Error bounds on the spatial extent of maleic anhydride

Maleic anhydride, C₄H₂O₃, is the planar ring O–C(O)–CH–CH–C(O), numbered 1 to 5 in that order, with O6 on C2 and O7 on C5. The ring atoms lie on a circle in the yz plane, with z pointing from its centre to O1 and numbers increasing from +z towards +y, and outside bonds are radial. Its bonds, and their symmetric copies, are O1–C2 = 1.38, C2–C3 = 1.49, C3–C4 = 1.35, C2–O6 = 1.19 and C–H = 1.09 Å. Ĥ is the Coulomb Hamiltonian of 8 π electrons (42 more are frozen) in 7 orbitals: π₁² π₂² π₃² π₄² of Hartree–Fock (RHF) in cc-pVDZ, and the 3 virtual π combinations closest to the STO-3G space. Its rounded integrals define a finite-basis problem, not the continuum one. Energies are in mEh, with totals counted from E(RHF) = −377.255 Eh. The Fock levels are π₁ −701 (45% on O1), π₂ −579 (31% each on O6 and O7), π₃ −506 (44% on O1), π₄ −438 (39% each on C3 and C4), π₅ 97 (22% each on C3 and C4), π₆ 280 (30% each on C2 and C5) and π₇ 330 (27% each on C3 and C4). Percentages are uncertified weights of orbitals on atoms and, below, of vectors in excitations i → a of the RHF determinant (only the largest are listed).

ψ is the lowest of 254 ¹A₁ states (in C₂v), and A is the spatial extent, Σr² over the 8 active electrons, about the centre of nuclear charge (in a₀²). Operators are projected on these states. Atomic orbitals are the valence STO-3G functions, projected on the active orbitals and Löwdin-orthogonalized. Enclose ⟨A⟩ in ψ from the means E, a and standard deviations σ, Δ of Ĥ, A in trial states φ: configuration interaction truncated by excitation rank. A sharp floor under the second level may be used. Bounds are rounded outwards. Widths are taken from the printed bounds; other table entries, intermediate steps and diagnostics use unrounded values.

As an exception, ratios quoted in the text come from the printed numbers. Bounds on sin θ and the margin after ± are rounded up, and the worst-case cos θ down.

The one-electron matrix of A has the rounded eigenvalues 5.18, 7.45, 7.7, 9.91, 10.64, 20.82, 20.9. Filling the unrounded ones from either end with 4 pairs gives A₋ = 60.4 ≤ A ≤ A₊ = 124.6. Shell by shell, RHF gives 2×8.347 (π₁) + 2×16.451 (π₂) + 2×12.531 (π₃) + 2×12.832 (π₄) ≈ 100.32. The determinant's Δ² = 2×5.00² (π₂ → π₅) + 2×4.56² (π₃ → π₆) + 2×3.69² (π₂ → π₇) + 2×2.20² (π₁ → π₆) + 2×2.09² (π₄ → π₆) ≈ 11.7², and its σ² = 261² is 9.2% π₂ π₃ → π₅ π₆, 7.8% π₄² → π₅² and 6.9% π₃ π₄ → π₅ π₇. The second ¹A₁ level (29% π₂ → π₅), rounded down, is β = 301. A verified Cholesky factorization of Ĥ − β plus a rank-one term proves that only ψ lies below it (this step needs the whole matrix, and is not timed below).

Write ψ = φ cos θ + χ sin θ, with χ ⊥ φ. Any admixture of levels above β adds to the spread of φ's energy, so (Temple, Eckart) tan θ ≤ σ/(β − E), which for CISD is 83.02/(301 + 73.5): at worst, sin θ = 0.2165 and cos θ = 0.9762. If B ⪰ 0 has mean b in φ, Cauchy–Schwarz gives ⟨B⟩ ≥ ⟨ψ|B|φ⟩²/b ≥ (b cos θ − Δ sin θ)²/b for a positive bracket (Weinhold). Here a = 98.87 and Δ = 10.23. For B = A − 60.4 the bracket is 38.47×0.9762 − 10.23×0.2165 = 35.34, so ⟨A⟩ ≥ 60.4 + 35.34²/38.47 ≈ 92.8. For B = 124.6 − A the bracket is 25.73×0.9762 − 10.23×0.2165 = 22.90, so ⟨A⟩ ≤ 124.6 − 22.90²/25.73 ≈ 104.3. Without Δ, the bound a ± (A₊ − A₋) sin θ = 98.87 ± 13.9 is 2.4 times as wide.

The same steps for each trial state, with the milliseconds taken to find it, give:
φ | dimension | ms | E | σ | a | Δ | sin θ ≤ | lower | upper
RHF | 1 | <0.1 | 0.0 | 261 | 100.32 | 11.7 | 0.656 | 73.0 | 120.0
CISD | 49 | 0.2 | −73.5 | 83.0 | 98.87 | 10.2 | 0.217 | 92.8 | 104.3
CISDT | 130 | 0.6 | −73.9 | 80.7 | 98.80 | 10.2 | 0.211 | 93.0 | 104.0
CISDTQ | 218 | 2 | −77.6 | 12.6 | 98.63 | 10.1 | 0.0332 | 97.9 | 99.4
CISDTQ5 | 247 | 2 | −77.6 | 11.3 | 98.63 | 10.1 | 0.0300 | 97.9 | 99.3

The RHF value, 100.32, is first excluded by CISDTQ, and CISDTQ5 proves that correlation in this space lowers ⟨A⟩ by 1.0 to 2.5 a₀². The width at CISDTQ5 is 83% of 1.69, the distance from RHF's 100.32 to the uncertified true 98.63.

Diagonalization (uncertified) gives E₀ = −77.66 and ⟨A⟩ = 98.626, and locates the slack. For some of the trial states, the table compares the bound on sin θ that an exact E₀ would allow with the true value, and then shows what the error χ is made of and how much it changes ⟨A⟩:
φ | E − E₀ | Eckart's √((E − E₀)/(β − E₀)) | true sin θ | χ | unsigned cosine of χ and (A − a)φ | linear term, sin 2θ ⟨χ, Aφ⟩ | ⟨A⟩ − a
CISD | 4.2 | 0.11 | 0.054 | 74% quadruples | 0.20 | −0.22 | −0.25
CISDT | 3.7 | 0.100 | 0.050 | 88% quadruples | 0.14 | −0.15 | −0.17
CISDTQ | 0.059 | 0.013 | 0.0049 | 68% 6-fold excitations | 0.057 | −0.0056 | −0.0060
CISDTQ5 | 0.045 | 0.011 | 0.0041 | 97% 6-fold excitations | 0.040 | −0.0033 | −0.0036

At CISDT, the bound on sin θ is 4.2 times the truth: it allows for an error only 379 above E₀, while the root-mean-square excitation is 1630. For CISDT, (A − a)φ is 88% singles and χ mainly quadruples, and taking the two as parallel overstates the linear term 7.1-fold.

With CISDTQ5's sin θ ≤ 0.0300, other observables are bounded too:
observable | range | RHF | a | Δ | lower | upper
electric field gradient at O7, Σq(3x² − r²)/r⁵ over all other charges q, about that nucleus, averaged over its C₂v images (in a.u.) | [−2.5, 5.66] | 1.2 | 1.40 | 1.65 | 1.30 | 1.51
double occupancy of C2, n↑n↓ in its atomic π orbital, averaged over its C₂v images | [0, 1] | 0.15 | 0.115 | 0.224 | 0.101 | 0.129